Pairing of 11 active electrons in shells of a cubic grain: quasi-spin bounds

Above three frozen levels, the model keeps five levels at ε = 0, 1, 3, 6, 7 (in model units), with room for 3, 1, 6, 3, 3 time-reversed pairs. Of the 11 electrons, one in level 3 stays unpaired (seniority 1), and its fixed energy 3 is left out. With p_j pairs in level j, and S₊ = Σ S_j₊ creating a pair in any state,
H = 2 p₂ + 6 p₃ + 12 p₄ + 14 p₅ − G S₊S₋, G = 0.5.
Bound the lowest energy E in this sector.

Bounds are rounded outwards (lower ones down, upper ones up), and the terms that go into them to the safe side. Gaps come from the printed numbers, unless stated otherwise.

Blocking leaves Ω = 3, 1, 5, 3, 3 places for 5 pairs. The levels are quasi-spins 3/2, 1/2, 5/2, 3/2, 3/2, with S_j₊S_j₋ = p_j(Ω_j − p_j + 1). The Fermi sea p = (3, 1, 1, 0, 0) gives E ≤ 8 − 0.5·(3·1 + 1·1 + 1·5) = 3.5. The total quasi-spin is ≤ 15/2, so its Casimir gives S₊S₋ ≤ 5·11 = 55 and E ≥ 8 − 0.5·55 = −19.5. The state φ that attains 55 fills each level to 1/3, and has energy (1/3)·110 − 27.5 ≤ 9.17.

Schur complement. The state φ draws 5 of 15 places without replacement, so its energy variance is (5·10/14)·[1204/15 − (110/15)²] ≤ 94.604. Orthogonal to φ the quasi-spin is ≤ 13/2, so S₊S₋ ≤ 4·10 and H ≥ 8 − 0.5·40 = −12. With φ's energy rounded down, the lower root of (9.166 − E)(−12 − E) = 94.604 gives E ≥ −15.80.

Cauchy–Schwarz. With weights w = 0.27, 0.13, 0.34, 0.14, 0.12 of sum 1, S₊S₋ ≤ Σ S_j₊S_j₋/w_j, so H ≥ Σ f_j(p_j) with convex f_j:
f₁ = −(0.5/0.27) p(4 − p), increments −5.56, −1.85, 1.85
f₂ = 2 p − (0.5/0.13) p(2 − p), increments −1.85
f₃ = 6 p − (0.5/0.34) p(6 − p), increments −1.35, 1.59, 4.53, 7.47, 10.41
f₄ = 12 p − (0.5/0.14) p(4 − p), increments 1.29, 8.43, 15.57
f₅ = 14 p − (0.5/0.12) p(4 − p), increments 1.50, 9.83, 18.17
The 5 smallest increments end at 1.29 (next: 1.50) and give p = (2, 1, 1, 1, 0), so E ≥ −7.408 − 1.847 − 1.353 + 1.285 + 0 ≥ −9.33.

Two-level pieces. Write H as a sum of four pieces, each with one step of the spectrum and a share of G, so that E is at least the sum of their minima. With q pairs above level k, a piece is tridiagonal in q, for two quasi-spins that Perron–Frobenius makes maximal.
k | piece | quasi-spins | q | lowest ≥
1 | 2 q − 0.08 S₊S₋ | 3/2, 6 | 2 to 5 | 1.588
2 | 4 q − 0.21 S₊S₋ | 2, 11/2 | 1 to 5 | −0.901
3 | 6 q − 0.205 S₊S₋ | 9/2, 3 | 0 to 5 | −6.319
4 | 2 q − 0.005 S₊S₋ | 6, 3/2 | 0 to 3 | −0.202
Piece 1 has diagonal (2, 3.28, 4.88, 6.8) and off-diagonal −0.08·(√90, 12, √120). Shifted by −1.588, its pivots are 0.412, 0.294, 0.157, 0.31 > 0.
Piece 2 has diagonal (0.85, 2.54, 5.07, 8.44, 12.65) and off-diagonal −0.21·(√80, √162, √192, √140). Shifted by 0.901, its pivots are 1.75, 1.43, 0.962, 0.535, 2.0 > 0.
Piece 4 has diagonal (−0.2, 1.805, 3.83, 5.875) and off-diagonal −0.005·(√120, 12, √90). Shifted by 0.202, its pivots are 0.00200, 0.507, 4.02, 6.1 > 0.
Summing all four, E ≥ −5.84.

Barta. No off-diagonal element of H is positive, so E is at least the least local energy Hψ/ψ of any ψ > 0. With the amplitude Π x_j^p_j on each placement of the 5 pairs, Hψ/ψ = Σ 2ε_j p_j − G[5 + (Σ p_j/x_j)(Σ (Ω_j − p_j) x_j)]. For x = 1, 0.92, 0.42, 0.25, 0.22, the five lowest of the 76 fillings p and the highest are
(3, 1, 1, 0, 0): 8 − 0.5·(5 + 6.468·3.09) ≥ −4.50
(3, 0, 2, 0, 0): 12 − 0.5·(5 + 7.762·3.59) ≥ −4.44
(0, 0, 0, 2, 3): 66 − 0.5·(5 + (238/11)·6.27) ≥ −4.33
(0, 0, 0, 3, 2): 64 − 0.5·(5 + 21.091·6.24) ≥ −4.31
(0, 0, 5, 0, 0): 30 − 0.5·(5 + 11.905·5.33) ≥ −4.23
(1, 1, 0, 0, 3): 44 − 0.5·(5 + 15.7234·4.85) ≥ 3.37
So E ≥ −4.50.

The projected BCS state (S₁₊ + 0.75 S₂₊ + 0.37 S₃₊ + 0.17 S₄₊ + 0.15 S₅₊)⁵|blocked⟩/5! has a squared norm of about 1.60, the t⁵ coefficient of (1 + t)³ (1 + 0.5625 t) (1 + 0.1369 t)⁵ (1 + 0.0289 t)³ (1 + 0.0225 t)³. It has ⟨p⟩ ≈ 2.40, 0.681, 1.51, 0.230, 0.181 and, from unrounded values, Σ 2ε_j⟨p_j⟩ ≤ 15.7165 and ⟨S₊S₋⟩ ≥ 36.1683, so E ≤ 15.7165 − 0.5·36.1683 ≤ −2.367. Barta's least and greatest local energies Hψ/ψ for a converged ψ > 0 (76 components, 30 ms) give −2.413 ≤ E ≤ −2.412, with ⟨p⟩ ≈ 2.41, 0.685, 1.50, 0.240, 0.173. That upper bound is a gain of 5.912 on the sea, of which this projected state misses 0.76%.

The column G = 0.5 gives the gap from each lower bound above to −2.412, as a share of that gain. The other two use their own gains, and retuned, unrounded bounds.
method | G = 0.125 | G = 0.5 | G = 2 | time
Casimir | 2403% | 289% | 38% | <1 ms
Schur | 2962% | 226% | 8.9% | <1 ms
Cauchy–Schwarz | 885% | 117% | 48% | 40 ms
two-level pieces | 431% | 58% | 2.3% | 80 ms
Barta | 207% | 35% | 1.6% | 20 ms